A Coulomb centre in an anisotropic trap

(a) A particle in three dimensions has H = p₁² + p₂² + (9/4)p₃² − 2/r + y²/4 + z²/4, with ħ = 1 and momenta p₁, p₂, p₃ along x, y, z. Enclose its lowest energy E₀.
(b) As in (a), with H = p₁² + p₂² + (9/4)p₃² − 2/r + x² + y²/4 + z²/4.

Bounds are rounded outwards (lower ones down, upper ones up). Gaps and percentages come from the rounded numbers as printed.

(a) Split the coefficient of pᵢ² as sᵢ² + tᵢ². Expanding Σ‖(sᵢ∂ᵢ + κxᵢ/r)ψ‖² ≥ 0 gives Σsᵢ²pᵢ² ≥ (κ/r)Σsᵢ(1 − xᵢ²/r²) − κ², and the last sum is at least that of the two smallest sᵢ, so κ can be set to cancel the Coulomb term. The rest of each kinetic term goes to the trap, as t²p² + w²x² ≥ tw.

All of the kinetic energy: s = (1, 1, 3/2) needs κ = 2/(1 + 1) = 1, so E₀ ≥ −1.

One share for all axes: s = (12/13, 12/13, 18/13) leaves t = (5/13, 5/13, 15/26), and needs κ = 2/(12/13 + 12/13) = 13/12, so E₀ ≥ −169/144 + 5/26 + 15/52 = −1297/1872 > −0.693.

A share for each axis: s = (1, 12/13, 9/10) leaves t = (0, 5/13, 6/5), and needs κ = 2/(9/10 + 12/13) = 260/237, so E₀ ≥ −67600/56169 + 5/26 + 3/5 > −0.412.

A radial state sees the averages over the axes, (17/12)(−∇² + V) with V = 2r²/17 − 24/(17r); call the bracket's lowest level ε. Take ψ = (1 + 3r/2)φ with φ = e^(−3r/2), so that ψ′/φ = −9r/4. Averaging over the normalized φ², ⟨rⁿ⁺¹⟩/⟨rⁿ⟩ = (n + 3)/3, so ⟨1/r⟩ = 3/2, ⟨r⟩ = 1, ⟨r²⟩ = 4/3, ⟨r³⟩ = 20/9 and ⟨r⁴⟩ = 40/9. Then
  norm = ⟨9r²/4 + 3r + 1⟩ = 3 + 3 + 1 = 7
  kinetic = ⟨81r²/16⟩ = 27/4
  potential = ⟨9r⁴/34 + 6r³/17 + 2r²/17 − 54r/17 − 72/17 − 24/(17r)⟩ = 20/17 + 40/51 + 8/51 − 54/17 − 72/17 − 36/17 = −126/17
and ε ≤ (27/4 − 126/17)/7 = −45/476 < −0.094. Hence, from the unrounded value, E₀ ≤ (17/12)ε ≤ −15/112 < −0.133.

So −0.412 ≤ E₀ ≤ −0.133, a gap of 20% of the kinetic energy (1.40). Numerically (uncertified) E₀ ≈ −0.2042. On the same scale the lower bounds −1.000, −0.693 and −0.412 miss it by 57%, 35% and 15%, and the upper by 5.1%.

(b) All of the kinetic energy: s = (1, 1, 3/2) needs κ = 2/(1 + 1) = 1, so E₀ ≥ −1.

One share for all axes: s = (4/5, 4/5, 6/5) leaves t = (3/5, 3/5, 9/10), and needs κ = 2/(4/5 + 4/5) = 5/4, so E₀ ≥ −25/16 + 3/5 + 3/10 + 9/20 = −17/80 > −0.22.

A share for each axis: s = (4/5, 12/13, 9/10) leaves t = (3/5, 5/13, 6/5), and needs κ = 2/(4/5 + 9/10) = 20/17, so E₀ ≥ −400/289 + 3/5 + 5/26 + 3/5 = 309/37570 > 0.008.

A radial state sees the averages over the axes, (17/12)(−∇² + V) with V = 6r²/17 − 24/(17r); call the bracket's lowest level ε. Take ψ = (1 + 7r/4)φ with φ = e^(−7r/4), so that ψ′/φ = −49r/16. Averaging over the normalized φ², ⟨rⁿ⁺¹⟩/⟨rⁿ⟩ = 2(n + 3)/7, so ⟨1/r⟩ = 7/4, ⟨r⟩ = 6/7, ⟨r²⟩ = 48/49, ⟨r³⟩ = 480/343 and ⟨r⁴⟩ = 5760/2401. Then
  norm = ⟨49r²/16 + 7r/2 + 1⟩ = 3 + 3 + 1 = 7
  kinetic = ⟨2401r²/256⟩ = 147/16
  potential = ⟨147r⁴/136 + 21r³/17 + 6r²/17 − 147r/34 − 84/17 − 24/(17r)⟩ = 2160/833 + 1440/833 + 288/833 − 63/17 − 84/17 − 42/17 = −5373/833
and ε ≤ (147/16 − 5373/833)/7 = 36483/93296 < 0.40. Hence, from the unrounded value, E₀ ≤ (17/12)ε ≤ 12161/21952 < 0.56.

So 0.008 ≤ E₀ ≤ 0.56, a gap of 29% of the kinetic energy (1.89). Numerically (uncertified) E₀ ≈ 0.302. On the same scale the lower bounds −1.00, −0.22 and 0.008 miss it by 69%, 28% and 16%, and the upper by 14%.